Casimir bounds for Mn₁₁Cr₄ as a polyhedron of 4 triangles, 2 pentagons and 4 hexagons

Sites 1, 2, 3, 5, 6, 9, 10, 11, 13, 14, 15 are Mn²⁺ (s = 5/2); sites 4, 7, 8, 12 are Cr³⁺ (s = 3/2). H = Σ J Sᵢ·Sⱼ over 23 bonds (model values, cm⁻¹):
J = 12 on 2–7, 3–4, 4–12, 7–8, 8–9, 11–12
J = 8 on 4–5, 6–7, 8–15, 12–13
J = 2 on 1–10, 2–3, 5–6, 9–11, 13–15
J = 1 on 1–2, 1–3, 5–14, 6–14, 9–10, 10–11, 13–14, 14–15
Bound E₀, the lowest of its 9.3×10¹⁰ energies, by splitting H into solvable pieces.

Bounds, including those in the coupled state's steps, are rounded outwards (lower ones down, upper ones up). Gaps, the slack and its shares come from the printed numbers.

If H is a sum of pieces, E₀ is at least the sum of their lowest eigenvalues. S(A) sums the spins on the sites A, so S(A)² = Σ s(s+1) + 2Σ Sᵢ·Sⱼ. Two such spins of sizes a and b, coupled to c (written a ⊗ b → c), have S(A)·S(B) = [c(c+1) − a(a+1) − b(b+1)]/2. Images are under the 4 symmetries generated by (2 3)(4 7)(5 6)(8 12)(9 11)(13 15) and (1 10)(2 11)(3 9)(4 8)(5 15)(6 13)(7 12).

Minimizing each bond, E₀ ≥ −8×(5/2)×(5/2 + 1) − 5×2×(5/2)×(5/2 + 1) − 4×12×(3/2)×(5/2 + 1) − 4×8×(3/2)×(5/2 + 1) − 2×12×(3/2)×(3/2 + 1) = −667.5. That would need S₁₄·S(5,6,13,15) = −4×8.75 = −35, below its minimum −27.5.

A star is a site with some of its neighbours. A linear program shares the couplings among stars:
  S₂·S(1,3,7) ≥ −(5/2)×(13/2 + 1) = −18.75; likewise S₃·S(1,2,4), S₉·S(8,10,11) and S₁₁·S(9,10,12)
  2 S₄·S(3,5,12) ≥ −2×(3/2)×(13/2 + 1) = −22.5; likewise S₇·S(2,6,8), S₈·S(7,9,15) and S₁₂·S(4,11,13)
  S₅·S(4,6,14) ≥ −(5/2)×(13/2 + 1) = −18.75; likewise S₆·S(5,7,14), S₁₃·S(12,14,15) and S₁₅·S(8,13,14)
  5 S₄·S(3,5) ≥ −5×(3/2)×(5 + 1) = −45; likewise S₇·S(2,6), S₈·S(9,15) and S₁₂·S(11,13)
  4 S₄·S(3,12) ≥ −4×(3/2)×(4 + 1) = −30; likewise S₇·S(2,8), S₈·S(7,9) and S₁₂·S(4,11)
  2 S₁·S₁₀ ≥ −2×(5/2)×(5/2 + 1) = −17.5
Pairs in several pieces get their full J: 2×1 = 2 on 2–3, 5–6; 5 + 4 + 2 + 1 = 12 on 2–7; 5 + 2 + 1 = 8 on 4–5; 2×4 + 2×2 = 12 on 4–12 (and pairs equivalent by symmetry). So E₀ ≥ −4×18.75 − 4×22.5 − 4×18.75 − 4×45 − 4×30 − 17.5 = −557.5. No weights do better: ⟨Sᵢ·Sⱼ⟩ = −6.25 on 1–2, 1–3, 9–10, 10–11; −8.75 on 1–10; −7.25 on 2–3, 9–11; −5.25 on 2–7, 3–4, 8–9, 11–12; −3.75 on 4–5, 6–7, 8–15, 12–13; −2.25 on 4–12, 7–8; −8.125 on 5–6, 13–15; −6.875 on 5–14, 6–14, 13–14, 14–15 obeys all such inequalities at this energy. But it makes S(5,6,14)² = 26.25 + 2×(−8.125 − 2×6.875) = −17.5, below its minimum 0.75.

Adding triangles:
  2 S₄·S(3,5,12) ≥ −2×(3/2)×(13/2 + 1) = −22.5; likewise S₇·S(2,6,8), S₈·S(7,9,15) and S₁₂·S(4,11,13)
  0.5 S(1,2,3)² ≥ 0.5×(1/2)×(3/2) = 0.375; likewise S(9,10,11)²
  0.5 S₂·S(3,7) ≥ −0.5×(5/2)×(4 + 1) = −6.25; likewise S₃·S(2,4), S₉·S(8,11) and S₁₁·S(9,12)
  5.5 S₄·S(3,5) ≥ −5.5×(3/2)×(5 + 1) = −49.5; likewise S₇·S(2,6), S₈·S(9,15) and S₁₂·S(11,13)
  4 S₄·S(3,12) ≥ −4×(3/2)×(4 + 1) = −30; likewise S₇·S(2,8), S₈·S(7,9) and S₁₂·S(4,11)
  0.5 S₅·S(4,6) ≥ −0.5×(5/2)×(4 + 1) = −6.25; likewise S₆·S(5,7), S₁₃·S(12,15) and S₁₅·S(8,13)
  0.5 S(5,6,14)² ≥ 0.5×(1/2)×(3/2) = 0.375; likewise S(13,14,15)²
  2 S₁·S₁₀ ≥ −2×(5/2)×(5/2 + 1) = −17.5
Pairs in several pieces get their full J: 1 + 2×0.5 = 2 on 2–3, 5–6; 5.5 + 4 + 2 + 0.5 = 12 on 2–7; 5.5 + 2 + 0.5 = 8 on 4–5; 2×4 + 2×2 = 12 on 4–12 (and pairs equivalent by symmetry). Subtract the squares' s(s+1) terms, 6×8.75 = 52.5. So E₀ ≥ −4×22.5 + 2×0.375 − 4×6.25 − 4×49.5 − 4×30 − 4×6.25 + 2×0.375 − 17.5 − 52.5 = −526.5.

S(A)², S(B)² and S(A)·S(B) commute, so mixed pieces are solvable too, bonded or not:
  6 S₄·S(3,5,12) ≥ −6×(3/2)×(13/2 + 1) = −67.5; likewise S₇·S(2,6,8), S₈·S(7,9,15) and S₁₂·S(4,11,13)
  S₁·S(2,3) + S(2,3)² is least at 5/2 ⊗ 1 → 3/2: (−3.5) + 2 = −1.5 [2 images]
  2 S₄·S(3,5) ≥ −2×(3/2)×(5 + 1) = −18; likewise S₇·S(2,6), S₈·S(9,15) and S₁₂·S(11,13)
  S₁₄·S(5,6) + S(5,6)² is least at 5/2 ⊗ 1 → 3/2: (−3.5) + 2 = −1.5 [2 images]
  2 S₁·S₁₀ ≥ −2×(5/2)×(5/2 + 1) = −17.5
  4 S₂·S₇ ≥ −4×(3/2)×(5/2 + 1) = −21; likewise S₃·S₄, S₈·S₉ and S₁₁·S₁₂
Pairs in several pieces get their full J: 6 + 4 + 2 = 12 on 2–7; 6 + 2 = 8 on 4–5; 2×6 = 12 on 4–12 (and pairs equivalent by symmetry). Subtract the squares' s(s+1) terms, 8×8.75 = 70. So E₀ ≥ −4×67.5 − 2×1.5 − 4×18 − 2×1.5 − 17.5 − 4×21 − 70 = −519.5.

Any state's mean energy bounds E₀ from above. A collinear state with 2, 4, 6, 8, 10, 11, 13 down frustrates 1–3, 5–14, 10–11, 14–15 and gives −4×45 − 4×30 − 2×27 − 5×12.5 − 4×6.25 + 4×6.25 = −416.5. In a coupled state Sᵢ acts as gᵢS(A) (projection theorem), with g = 1 at first. Joining A to B adds the energy K times the product S(A)·S(B), where K = Σ J gᵢgⱼ over the bonds between them:
  Align S(2,6) to 5: g = 1/2.
  Align S(3,5,12) to 13/2: g = 3/13 for s = 3/2 and 5/13 for s = 5/2.
  Align S(9,15) to 5: g = 1/2.
  S₁ with S₁₀, 5/2 ⊗ 5/2 → 0: product (0 − 8.75 − 8.75)/2 = −8.75, K = 2, energy −17.5.
  S₈ with S(9,15), 3/2 ⊗ 5 → 7/2: product (15.75 − 3.75 − 30)/2 = −9, K = 12×(1/2) + 8×(1/2) = 10, energy −90; g scales by (3.75 − 9)/15.75 = −1/3 and 4/3.
  S(2,6) with S₇, 5 ⊗ 3/2 → 7/2: product (15.75 − 30 − 3.75)/2 = −9, K = 12×(1/2) + 8×(1/2) = 10, energy −90; g scales by (30 − 9)/15.75 = 4/3 and −1/3.
  S(3,5,12) with S₄, 13/2 ⊗ 3/2 → 5: product (30 − 48.75 − 3.75)/2 = −11.25, K = 12×(5/13) + 8×(5/13) + 12×(3/13) = 136/13, energy −1530/13; g scales by (48.75 − 11.25)/30 = 5/4 and −1/4.
  S(2,6,7) with S₁₃, 7/2 ⊗ 5/2 → 6: product (42 − 15.75 − 8.75)/2 = 8.75, K = 0, energy 0; g scales by (15.75 + 8.75)/42 = 7/12 and 5/12.
  S(3,4,5,12) with S(8,9,15), 5 ⊗ 7/2 → 17/2: product (80.75 − 30 − 15.75)/2 = 17.5, K = 0, energy 0; g scales by (30 + 17.5)/80.75 = 10/17 and 7/17.
  S(3,4,5,8,9,12,15) with S₁₁, 17/2 ⊗ 5/2 → 6: product (42 − 80.75 − 8.75)/2 = −23.75, K = 2×(14/51) + 12×(75/442) = 1714/663, energy < −61.398; g scales by (80.75 − 23.75)/42 = 19/14 and −5/14.
  S(2,6,7,13) with S(3,4,5,8,9,11,12,15), 6 ⊗ 6 → 1: product (2 − 42 − 42)/2 = −41, K = 2×2×(2375/6188)×(7/18) + 12×(−7/36)×(−19/102) + 8×(1425/6188)×(5/12) + 2×(19/51)×(5/12) > 2.10974, energy < −86.499; g scales by 1/2 and 1/2.
  S(2…9,11,12,13,15) with S₁₄, 1 ⊗ 5/2 → 3/2: product (3.75 − 2 − 8.75)/2 = −3.5, K = 1×(2375/12376) + 1×(7/36) + 1×(5/24) + 1×(19/102) > 0.7809, energy < −2.733.
So E₀ ≤ −17.5 − 2×90 − 1530/13 − 61.398 − 86.499 − 2.733 < −465.82, with S = 3/2 carried by S(2…9,11…15).

method | certified E₀ | relative gap to −483.70
23 bonds | ≥ −667.50 | 38%
+ 67 stars | ≥ −557.50 | 15%
+ 4 triangles | ≥ −526.50 | 8.8%
17 pieces as above | ≥ −519.50 | 7.4%
best mixed pieces found on pairs, ≤ 6 connected sites, stars or bicliques (0.6 s) | ≥ −518.03 | 7.1%
SDP, ⟨O†O⟩ ≥ 0 for O linear in the spins (32 moments, <0.1 s) | ≥ −641.07 | 33%
SDP, O quadratic (1485 moments, 4 s) | ≥ −485.60 | 0.39%
collinear | ≤ −416.50 | 14%
coupled | ≤ −465.82 | 3.7%
matrix-product state (80 multiplets kept, S = 1/2, 8 s) | ≤ −483.70 | 0

Uncertified ⟨Sᵢ·Sⱼ⟩, averaged over images, in the matrix-product state (coupled state in brackets): −0.97 (0.00) on 1–2, −8.59 (−8.75) on 1–10, −6.38 (−6.32) on 2–3, −4.55 (−4.34) on 2–7, −4.11 (−4.32) on 4–5, −2.28 (−2.04) on 4–12, −6.59 (−6.24) on 5–6, −1.51 (−0.68) on 5–14. The last split's slack, −483.7 + 519.5 = 35.8, divides among its pieces by how far their means in that state (from unrounded correlations) exceed their minima:
piece | mean | minimum | share with images
4 S₂·S₇ | −18.2 | −21 | 31%
S₁·S(2,3) + S(2,3)² | 2.8 | −1.5 | 24%
6 S₄·S(3,5,12) | −65.67 | −67.5 | 20%
S₁₄·S(5,6) + S(5,6)² | 1.3 | −1.5 | 16%
2 S₄·S(3,5) | −17.32 | −18 | 8%
2 S₁·S₁₀ | −17.19 | −17.5 | 1%